Two pairs in 8 uncorrelated levels, with repulsive pairing

A grain has 8 twofold levels at ε₁, …, ε₈ = 0, 0.5, 1, 1.8, 1.9, 1.9, 6, 7. With b_i† creating a pair in level i and n_i = b_i†b_i = 0 or 1, H = Σ 2ε_i n_i − Σ G_ij b_i†b_j, where G_ij = −1 for all i and j. Bound the lowest energy E of 4 electrons that are all paired (28 states).

After allowing for any numerical error, bounds are rounded outwards (lower ones down, upper ones up). Gaps come from the printed numbers.

The best single filling of two levels gives E ≤ 1 + 2 = 3. Second-order perturbation theory lowers that by 1²/1 + 1²/2 + 1²/2.6 + 1²/2.8 + … (12 terms) ≈ 3.726, to −0.726, which the bounds below show to be under E. ⟨H⟩ is linear in the positive matrix P_ij = ⟨b_i†b_j⟩ of trace 2, and a single pair's energies are ≥ 0.25, 1.31, 2.42, 3.66, …, so E ≥ 2·0.25 = 0.50. Yang's cap of 2·7/8 = 7/4 on P's eigenvalues gives E ≥ (7/4)·0.25 + (1/4)·1.31 ≥ 0.76.

Projected BCS gives E ≤ 1.8023 and diagonalization gives E ≤ 1.7285, a gain of 1.2715 on the single filling, and gaps are shares of that. Minimizing ⟨H⟩ under more and more conditions that every state obeys (⪰ 0 marks a Gram matrix) gives lower bounds:
(1) P ⪰ 0, ⟨n_i⟩ ≤ 1 and Σ⟨n_i⟩ = 2 (36 moments, 20 ms): E ≥ 0.9999, gap 57%. This optimum has |P(1,2)| = 1.00, above √((1 − ⟨n₁⟩)(1 − ⟨n₂⟩)) = √((1 − 1.00)(1 − 1.00)), which (2) forbids.
(2) Holes, ⟨b_i b_j†⟩ ⪰ 0 (36 moments, 20 ms): E ≥ 1.7069, gap 1.7%.
(3) Positive density matrices for all 28 sets of two levels (64 moments, 0.1 s): E ≥ 1.7069, no gain to these digits.
(4) ⟨n_i n_j⟩ ⪰ 0 and Σ_j ⟨n_i n_j⟩ = 2⟨n_i⟩ (64 moments, 0.1 s): E ≥ 1.7084, gap 1.6%. This optimum violates (5), with the eigenvalue −0.0050 at k = 3.
(5) The 16 matrices ⟨m b_i†b_j + (1 − m) b_j b_i†⟩ ⪰ 0, with m = n_k or 1 − n_k and i, j ≠ k (64 moments, 0.1 s): E ≥ 1.7096, gap 1.5%.
(6) Both halves of (5) separately, with Σ_(k≠i,j) ⟨n_k b_i†b_j⟩ = 1 P_ij for i ≠ j (232 moments, 0.2 s): E ≥ 1.7250, gap 0.28%.
At (5), dropping (2) gives 1.7089, (3) gives 1.7069 and (4) gives 1.7093.

Some of the moments at some of these optima (uncertified), beside the trial states':
optimum | (1) | (2) | (4) | (6) | projected BCS | diagonalization
⟨n₁⟩ | 1.00 | 0.92 | 0.93 | 0.93 | 0.94 | 0.93
⟨n₂⟩ | 1.00 | 0.87 | 0.87 | 0.87 | 0.91 | 0.87
⟨n₃⟩ | 0.00 | 0.12 | 0.12 | 0.12 | 0.07 | 0.12
⟨n₄⟩ | 0.00 | 0.03 | 0.03 | 0.03 | 0.03 | 0.03
⟨n₅⟩ | 0.00 | 0.03 | 0.03 | 0.03 | 0.02 | 0.03
⟨n₆⟩ | 0.00 | 0.03 | 0.03 | 0.03 | 0.02 | 0.03
⟨n₈⟩ | 0.00 | 0.001 | 0.001 | 0.002 | 0.002 | 0.002
P(2,1) | −1.00 | 0.09 | 0.08 | 0.07 | 0.07 | 0.07
P(2,3) | 0.00 | −0.29 | −0.30 | −0.28 | −0.19 | −0.28
P(2,4) | 0.00 | −0.12 | −0.11 | −0.11 | −0.12 | −0.11
P(2,8) | 0.00 | −0.02 | −0.02 | −0.02 | −0.03 | −0.02
P's top eigenvalue | 2.00 | 1.18 | 1.17 | 1.15 | 1.14 | 1.15

So E is 1.7250 to 1.7285, with the lower bound from step (6), whose own certificate isn't printed. Other sectors are bounded by separate runs of step (6) and of the trial states. With levels 2 and 3 blocked by single electrons (energy 0.5 + 1) and one pair in the rest, the total is 1.9798 to 1.9800. Breaking that pair changes the energy by 0.2513 to 0.2550, against 0.5 without interaction. With levels 1 and 3 blocked by single electrons (energy 0 + 1) and one pair in the rest, the total is 2.4056 to 2.4058. Breaking that pair changes the energy by 0.6771 to 0.6808, against 1 without interaction.